Using the spin of an open shell in a 2-RDM bound: 6 electrons in 6 orbitals of triplet oxyallyl with its O–C2 bond stretched to 2.05 Å

Triplet oxyallyl (C₃H₄O, SMILES O=C([CH2])[CH2], with its heavy atoms numbered from the left), with its O–C2 bond stretched from 1.25 to 2.05 Å. Bond lengths in Å: C4–H8 1.07. We keep 6 electrons in 6 localized ROHF/6-31G* orbitals of the triplet, and freeze the other 24. Filled in the mean field: 1 = σ(C4–H8), 2 = σ(O–C2). Half filled: 3 = p(O), 4 = p(C3) − p(C4). Empty: 5 = σ*(O–C2), 6 = σ*(C4–H8).

H = Σ h_pq E_pq + ½ Σ (pq|rs)(E_pq E_rs − δ_qr E_ps), where E_pq = a_p†a_q + b_p†b_q, and a and b annihilate up and down electrons. Our bounds are for this finite model, defined by these rounded integrals, with h_pq = h_qp, (pq|rs) = (qp|rs) = (rs|pq) and all others zero. Repulsion integrals under 2 were replaced by their mean field. All energies are in millihartree.
h11 = −2277, h22 = −2236, h33 = −2149, h44 = −1571, h55 = −1818, h66 = −1345, h12 = 26, h15 = 2, h16 = −125, h25 = −137, h26 = −15, h34 = −21, h56 = −73
(11|11) = 701, (11|22) = 185, (11|33) = 145, (11|44) = 337, (11|55) = 228, (11|66) = 646, (22|22) = 584, (22|33) = 562, (22|44) = 217, (22|55) = 521, (22|66) = 186, (33|33) = 805, (33|44) = 170, (33|55) = 452, (33|66) = 147, (44|44) = 376, (44|55) = 261, (44|66) = 327, (55|55) = 567, (55|66) = 226, (66|66) = 650
(12|12) = 3, (14|14) = 21, (15|15) = 7, (16|16) = 155, (23|23) = 29, (25|25) = 178, (26|26) = 4, (35|35) = 17, (46|46) = 13, (56|56) = 4
(11|12) = 16, (11|15) = −45, (11|16) = 9, (11|25) = −44, (11|26) = −22, (11|34) = 11, (11|56) = −20, (22|12) = −9, (22|15) = 22, (22|16) = 25, (22|25) = 83, (22|26) = 26, (22|56) = 11, (33|15) = 16, (33|16) = 17, (33|25) = 199, (33|26) = 30, (33|56) = 20, (44|12) = −3, (44|15) = −7, (44|16) = 56, (44|25) = −50, (44|26) = −4, (44|56) = −12, (55|12) = −15, (55|15) = 25, (55|16) = 34, (55|25) = −27, (55|26) = 18, (66|12) = 15, (66|15) = −39, (66|16) = −15, (66|25) = −41, (66|26) = −22, (66|34) = 11, (66|56) = −18
(12|15) = −3, (12|16) = −9, (12|25) = 10, (13|14) = 2, (14|46) = 14, (15|16) = −4, (15|25) = −4, (15|26) = 3, (15|56) = 2, (16|25) = −8, (16|26) = 8, (16|34) = 4, (16|56) = −15, (23|35) = 21, (23|36) = 2, (25|26) = 11, (25|56) = 14, (35|36) = 2

How cheaply can we narrow the window on the energy E of the lowest triplet, and how much comes from its spin alone? The variational 2-RDM (two-electron reduced density matrix) lower bound, or bootstrap, is a semidefinite program. Its unknowns are the one- and two-body moments (expectation values), and it minimizes ⟨H⟩ under conditions that the true state meets. The moments that it finds, the minimizer, need not be those of any state. They can be taken real, and averaged over spin rotations and the changes of orbitals' signs that leave H unchanged. For an open shell, averaging over rotations makes the program smaller but the bound weaker. We start with the sum rules ⟨N⟩ = 6, ⟨E_pq N⟩ = 6⟨E_pq⟩ and ⟨S²⟩ = 2, and with ⟨O†O⟩ ≥ 0 for every O that removes two electrons (the P condition), adds two (Q) or moves one (G). Our plan from the start is to take the state with Sz = S in place of the average over rotations. In the first step we compare that with some cheap conditions, and then we set a target for the gap. At each later step we try further conditions, going on to larger ones, up to a limit, if none gains much. We shortlist them by their results, and from that list keep the cheapest that meets the target, or else the cheapest that gains at least half as much as the best.

For orbital 1, say, α1 = a1†a1, β1 = b1†b1, α1′ = 1 − α1, n1 = E11, m1 = 2 − n1, q1 = n1 − 1, S1 is its spin, and z1 and s1 project on zero and single occupation. A configuration lists the number of electrons in each orbital. The upper bound comes from a trial state, here the lowest triplet eigenvector, at −8140.894. Its main configurations, with their weights rounded down, are 221100 93.1%, 201120 4.3%, 211110 1.5%, 021102 0.68%, 201111 0.09%, 121101 0.06%. Numbers are computed in floating point unless they are called proved. Proved bounds are rounded outwards. Unproved energies and gains can be off by 1 in their last digit, as we round them so that they add up. Working uses the printed numbers, an expectation value given without working uses the unrounded moments, and a 0 may be a small number rounded.

Step 1. P, Q and G give −8146.020, which leaves a gap of 5.126. We show a few of the moments, rounded, in units of 10⁻⁴. We mostly pick ones that differ a lot from the trial state's, or that a test below depends on.
moment | meaning | trial state | minimizer
z1 | σ(C4–H8) empty | 73 | 83
z2 | σ(O–C2) empty | 445 | 566
m2q3 | holes in σ(O–C2) times excess electrons in p(O) | 0 | 348
m2q4 | holes in σ(O–C2) times excess electrons in orbital 4 | 0 | −361
q3n5 | excess electrons in p(O) times electrons in σ*(O–C2) | 0 | 336
S2·S4 | spin correlation of σ(O–C2) and orbital 4 | 40 | 186
E52² | a pair from σ(O–C2) to σ*(O–C2) | −4041 | −4361
Against the trial state, the minimizer changes the terms of H that move no electrons by +6.21. Among the others, it saves most on moving a pair from σ(O–C2) to σ*(O–C2) (−5.70), then an electron from σ(O–C2) to σ*(O–C2) (−2.74).

In this step we search separately for inequalities that involve the total spin, and reserve up to two numbered tests for them, even if other kinds of test promise more. To find the other numbered tests, we scan thousands of simple inequalities at the minimizer, and pick a few that it breaks, favouring short ones with a large estimated gain. For contrast, we sometimes add one that it meets.

(1) While σ(O–C2) holds one electron, the other orbitals have spin ½ or 3/2, to make 1 in all. Then S2·S = ½(S² + S2² − (S − S2)²) is 1 or −½. So S2·S ≤ s2.
⟨S2·S⟩ = ⟨¾ s2 + S1·S2 + S2·S3 + S2·S4 + S2·S5 + S2·S6⟩ = ¾(38) + 0 + 41 + 186 + (−15) + (−1) = 239.5
⟨s2 − S2·S⟩ = 38 − 239.5 = −201.5, which is impossible. The trial state gives 2.9.

(2) An odd number of electrons in σ(O–C2) leaves a net spin. With Y = m2 − 2 q3 − 1 and T = 2 S1 + S2, Y + 2Tz is odd, so its square is at least 1, and averaging over rotations gives 3Y² + 4T² ≥ 3.
⟨Y²⟩ = ⟨5 − m2 + 4 q3 + 2 z2 − 4 s3 − 4 m2q3⟩ = 50000 − 1171 + 4(92) + 2(566) − 4(9901) − 4(348) = 9333
⟨T²⟩ = ⟨3 s1 + ¾ s2 + 4 S1·S2⟩ = 3(1) + ¾(38) + 4(0) = 31.5
⟨3Y² + 4T² − 3⟩ = 3(9333) + 4(31.5) − 30000 = −1875, which is impossible. The trial state gives 111.

(3) An orbital that is empty or doubly occupied acts as a spin ½ (Anderson's pseudospin), which adding a pair flips. W = ¼[(n3 − 1)(n5 − 1) − (E35² + E53²)] is a product of the pseudospins of p(O) and σ*(O–C2). It is ¼ or −¾ if neither is singly occupied, and otherwise 0. So W ≤ ¼(1 − s3).
⟨¼(1 − s3) − W⟩ = ⟨¼ + ¼ q3 − ¼ s3 − ¼ q3n5 + ½ E53²⟩ = 2500 + ¼(92) − ¼(9901) − ¼(336) + ½(−102) ≈ −87, which is impossible. The trial state gives 0.

Erdahl's T1 condition is ⟨O†O + OO†⟩ ≥ 0 for any sum O of products of three annihilators. The three-body terms cancel. T2 is like T1, but for products of a creator followed by two annihilators. Three sets in braces give the orbitals for each of O's three factors. Doublet or quartet limits O to that spin. We can ask that a few orbitals have a positive reduced density matrix, with only the electron numbers and spins that the other orbitals can complete. Its higher moments are new unknowns, shared with any other condition on those orbitals.
A condition's cost is its number of Lagrange multipliers: one for an equation or inequality, and r(r + 1)/2 for each spin block with r rows, which makes 2034 for P, Q and G. Its least eigenvalue is that of its matrix at the current minimizer, in the moments' units, with a row for each distinct product of operators. Its gain is the rise in the bound when we add it and solve again. A density matrix has a row for each allowed state. Higher moments are chosen to make the least eigenvalue as large as possible, even where kept conditions share them.
Instead of averaging over rotations, we can take the member |ψ⟩ of the multiplet with Sz = S. Its up and down moments are then separate unknowns, the sum rules say that N↑ − 4, N↓ − 2 and S₊ = Σ a_p†b_p annihilate it, and each block has one change in Sz instead of one spin.
To search for good orbitals for a type of condition, we estimate the gains of many choices, solve with up to three of the most promising, and list the best. Other candidates may just take the orbitals of a numbered test. In all we solve with 16 conditions, and list 11.
condition | cost | least eigenvalue | gain
(3) alone | 1 | – | 0.211
(2) alone | 1 | – | 0.304
(1) alone | 1 | – | 0.014
(1) for every choice of orbitals | 6 | – | 0.098
density matrix of {3,5} | 15 | −44 | 0.402
density matrix of {2,3,5} | 103 | −16 | 3.587
(2) for every choice of orbitals | 120 | – | 0.376
T1 on {2,3,5}{2,3,5}{3,5,6} | 163 | −162 | 3.442
T2 on {2,5,6}†{3}{2,3,5,6} | 276 | −215 | 2.940
doublet T2 on {2,3,5}†{2,5}{2,3,5} | 300 | −199 | 2.641
P, Q and G for Sz = S | 5772 | – | 4.807
Taking Sz = S gains most in this table, but we put a low cap on the others' cost. Adding all of T1 instead would gain 4.795 at a cost of 2695. As planned, we take Sz = S from now on, and the gap falls to 0.319. We set a target of 0.05.

Step 2. The unit is now 10⁻⁵.
moment | meaning | trial state | minimizer
m1m2 | holes in σ(C4–H8) times holes in σ(O–C2) | 188 | 936
m1n6 | holes in σ(C4–H8) times electrons in σ*(C4–H8) | 3021 | 3091
m2q3 | holes in σ(O–C2) times excess electrons in p(O) | 0 | 25
α3 − β3 | spin density of p(O) | 98277 | 98214
α5 − β5 | spin density of σ*(O–C2) | 100 | 160

The negative eigenvalues of the whole T1 matrix, over spin orbitals, add up to −1453 in those units, with most weight on products of the orbitals 156 (18%), 126 (13%), 256 (11%) and 125 (8%). Those of T2 add up to −6546, led by 2†16 (7%), 1†16 (5%), 5†25 (5%) and 5†16 (5%).

(4) This tests the amplitude for moving a pair from σ*(O–C2) to σ*(C4–H8) with the T1 operators u = a1a6b6 and v = a1a5b5, writing (u,v) for ⟨u†v + vu†⟩.
(u,u) = ⟨α1α6β6 + α1′α6′β6′⟩ = ⟨α1′ − α1′α6 − α1′β6 + α6β6⟩ = 765 − 764 − 757 + 764 = 8
(v,v) = ⟨α1α5β5 + α1′α5′β5′⟩ = ⟨α1′ − α1′α5 − α1′β5 + α5β5⟩ = 765 − 267 − 189 + 4373 = 4682
(u,v) = ⟨a6†b6†b5a5⟩ = 347
For O = 17u − v, (O,O) = 289(8) + 4682 − 34(347) = −4804, which is impossible. The trial state gives 4283. Mixing in 4804/9087 ≈ 53% of the trial state would repair it, so alone it can close at most that much of the gap.

(5) X = α3 + β3 − α2′ takes integer values, so X(X − 1) ≥ 0.
⟨½X(X − 1)⟩ = ⟨α2′ − α2′α3 − α2′β3 + α3β3⟩ = 4469 − 4469 − 16 + 9 = −7, which is impossible. The trial state gives 0.

T2′ extends T2 by letting each of its two squares add its own single annihilators, on any of the same orbitals, to O. Braces limit O to some orbitals. Spin-resolved P, Q and G count only the part of O|ψ⟩ whose spin equals its Sz = M ≥ 0. With O′ = [S₊, O] and O″ = [S₊, O′], its squared norm is ⟨O†O⟩ − ⟨O′†O′⟩/(2M + 2) + ⟨O″†O″⟩/(2(2M + 2)(2M + 3)). A triangle inequality says that the probabilities of an occupation pattern on three spin orbitals and of its opposite have a nonnegative sum.
We solve with 18 conditions, and list 12. From a long list like this one we also drop some at random, but never the best of all.
condition | cost | least eigenvalue | gain
(4) alone | 1 | – | 0.010
density matrix of {2,3} | 26 | – | 0.003
(5) for every choice of orbitals | 30 | – | 0.004
T1 on {1,5,6} | 92 | −55 | 0.085
(4) for every choice of orbitals | 120 | – | 0.014
density matrix of {1,5,6} | 205 | – | 0.180
T2′ on {1,2,6}†{1}{5,6} | 744 | −54 | 0.064
all triangle inequalities | 880 | −19 | 0.005
spin-resolved P | 906 | −4.7 | 0.006
spin-resolved Q | 906 | −3.5 | 0.004
T2 on {1,2,5}†{1,6}{2,6} | 1020 | −119 | 0.080
spin-resolved G | 3960 | −134 | 0.028
We keep the density matrix of {1,5,6}, and the gap falls to 0.139.

Step 3.
moment | meaning | trial state | minimizer
m1m2 | holes in σ(C4–H8) times holes in σ(O–C2) | 188 | 348
m2n6 | holes in σ(O–C2) times electrons in σ*(C4–H8) | 421 | 580
m2q4 | holes in σ(O–C2) times excess electrons in orbital 4 | 0 | −14
α3 − β3 | spin density of p(O) | 98277 | 98240
α5 − β5 | spin density of σ*(O–C2) | 100 | 136

The negative eigenvalues of T1 add up to −692, led by 126 (17%), 156 (13%), 256 (13%) and 125 (7%). Those of T2 add up to −2648, led by 1†15 (5%), 1†12 (5%), 2†16 (5%) and 2†25 (5%).

(6) The spin of p(O) can couple to σ(C4–H8) only while that holds one electron, and S1·S3 is −¾ in a singlet and ¼ in a triplet. So S1·S3 ≤ ¼ s1.
⟨¼ s1 − S1·S3⟩ = ¼(92) − 17 = 6, so it holds. The trial state gives 10.5.

(7) X = β2′ + α4 + β4 − 1 takes integer values, so X(X − 1) ≥ 0.
⟨½X(X − 1)⟩ = ⟨1 − β2′ − α4 − β4 + β2′α4 + β2′β4 + α4β4⟩ = 100000 − 6102 − 99949 − 50 + 6060 + 32 + 1 = −8, which is impossible. The trial state gives 0.

(8) This tests the amplitude for moving an electron from σ(O–C2) to σ*(O–C2) with the T1 operators u = b2a5a6, v = b1a5a6, w = a1a2b5 and x = a5b5a6.
(u,u) = ⟨β2α5α6 + β2′α5′α6′⟩ = ⟨β2′ − β2′α5 − β2′α6 + α5α6⟩ = 713
(v,v) = ⟨β1α5α6 + β1′α5′α6′⟩ = ⟨β1′ − β1′α5 − β1′α6 + α5α6⟩ = 31
(w,w) = ⟨α1α2β5 + α1′α2′β5′⟩ = ⟨β5 + α1′α2′ − α1′β5 − α2′β5⟩ = 735
(x,x) = ⟨α5β5α6 + α5′β5′α6′⟩ = ⟨1 − α5 − β5 − α6 + α5β5 + α5α6 + β5α6⟩ = 93259
(u,v) = ⟨−b2†b1 + b2†b1α5 + b2†b1α6⟩ = 113
(u,w) = 0
(u,x) = ⟨b5†b2 − b5†b2α5 − b5†b2α6⟩ = −8249
(v,w) = 0
(v,x) = ⟨b5†b1 − b5†b1α5 − b5†b1α6⟩ = −627
(w,x) = ⟨−a5†a6†a2a1⟩ = 873
For O = 12u − 8v − w + x, (O,O) = 144(713) + 64(31) + 735 + 93259 − 192(113) − 24(0) + 24(−8249) + 16(0) − 16(−627) − 2(873) = −12736, which is impossible. The trial state gives 1587.

We solve with 18 conditions, and list 12.
condition | cost | least eigenvalue | gain
(8) with any coefficients | 10 | −61 | 0.006
density matrix of {2,4} | 26 | – | 0.001
(7) for every choice of orbitals | 30 | – | 0.003
T1 on {1,5,6} | 92 | 0.31 | 0.000
density matrix of {1,2,6} | 205 | – | 0.044
T2 on {1,6}†{5}{1,2,5} | 230 | −44 | 0.004
T2′ on {1}†{1,5}{2,5} | 284 | −72 | 0.004
T1 on {1,2,5,6} | 620 | −86 | 0.088
all triangle inequalities | 880 | −22 | 0.005
spin-resolved Q | 906 | −4.6 | 0.003
spin-resolved P | 906 | −4.6 | 0.003
spin-resolved G | 3960 | −60 | 0.018
The last addition has cut the gain of T1 on {1,5,6} from 0.085 to 0.000. We keep the density matrix of {1,2,6}, and the gap falls to 0.095.

Step 4.
moment | meaning | trial state | minimizer
α3 − β3 | spin density of p(O) | 98277 | 98247
α5 − β5 | spin density of σ*(O–C2) | 100 | 126
S4·S5 | spin correlation of orbital 4 and σ*(O–C2) | 16 | 38
E21q3 | an electron from σ(C4–H8) to σ(O–C2), times excess electrons in p(O) | 0 | −19
E51E62 | electrons from σ(C4–H8) to σ*(O–C2) and from σ(O–C2) to σ*(C4–H8) | −2272 | −3012
Against the trial state, the minimizer changes the terms of H that move no electrons by +0.187. Among the others, it saves most on moving two electrons from σ(C4–H8) and σ(O–C2) to σ*(O–C2) and σ*(C4–H8) (−0.094), then an electron from σ(C4–H8) to σ*(C4–H8) (−0.045), then a pair from σ(C4–H8) to σ*(C4–H8) (−0.044).

The negative eigenvalues of T1 add up to −399, led by 256 (14%), 126 (13%), 156 (12%) and 125 (8%). Those of T2 add up to −1521, led by 5†25 (5%), 2†25 (5%), 1†25 (5%) and 6†16 (4%).

(9) This tests the amplitude for moving an electron from σ(C4–H8) to σ(O–C2) with the T1 operators u = a1a3b3 and v = a2a3b3.
(u,u) = ⟨α1α3β3 + α1′α3′β3′⟩ = ⟨α1′ − α1′α3 − α1′β3 + α3β3⟩ = 756 − 753 − 12 + 4 = −5, which is already impossible
(v,v) = ⟨α2α3β3 + α2′α3′β3′⟩ = ⟨α2′ − α2′α3 − α2′β3 + α3β3⟩ = 4463 − 4461 − 9 + 4 = −3, which is already impossible
(u,v) = ⟨−a2†a1 + a2†a1α3 + a2†a1β3⟩ = −(−28) + (−30) + (−9) = −11
For O = u + v, (O,O) = −5 + (−3) + 2(−11) = −30, which is impossible. The trial state gives 0.

We solve with 14 conditions, and list 9.
condition | cost | least eigenvalue | gain
T1 on {1,2,3} | 92 | −15 | 0.004
T2 on {3,5} | 116 | −2.4 | 0.001
density matrix of {2,5,6} | 205 | – | 0.019
T1 on {1,2,5,6} | 620 | −39 | 0.056
T2 on {1,2,5,6}†{2}{2,5,6} | 884 | −20 | 0.005
spin-resolved P | 906 | −3.5 | 0.002
spin-resolved Q | 906 | −1.3 | 0.002
T2′ on {1,5,6}†{2}{2,5,6} | 912 | −21 | 0.006
spin-resolved G | 3960 | −40 | 0.017
We keep T1 on {1,2,5,6}, and the gap falls to 0.039.

That meets the target. All three spin-resolved conditions, in place of our additions, would leave 0.289. Leaving out each addition in turn would lose 0.022, 0.012 and 0.056. For comparison, P, Q and G for Sz = S would leave 0.035 with all of T1 at a cost of 8610, or 0.001 with all of T2′ at a cost of 109632.

For the conditions that we kept, the Lagrange multipliers write H as a constant plus terms with nonnegative expectation values (a sum-of-squares certificate, too long to print). Rounding them and the trial state, checking in exact arithmetic and rounding the result outwards proves −8140.934 ≤ E ≤ −8140.893.
Evaluating the certificate in the trial state shows where the remaining gap is, rounded so as to add up: 0.002 in P, 0.002 in Q, 0.027 in G, 0.003 in the density matrix of {1,5,6}, 0.002 in the density matrix of {1,2,6} and 0.003 in T1 on {1,2,5,6}.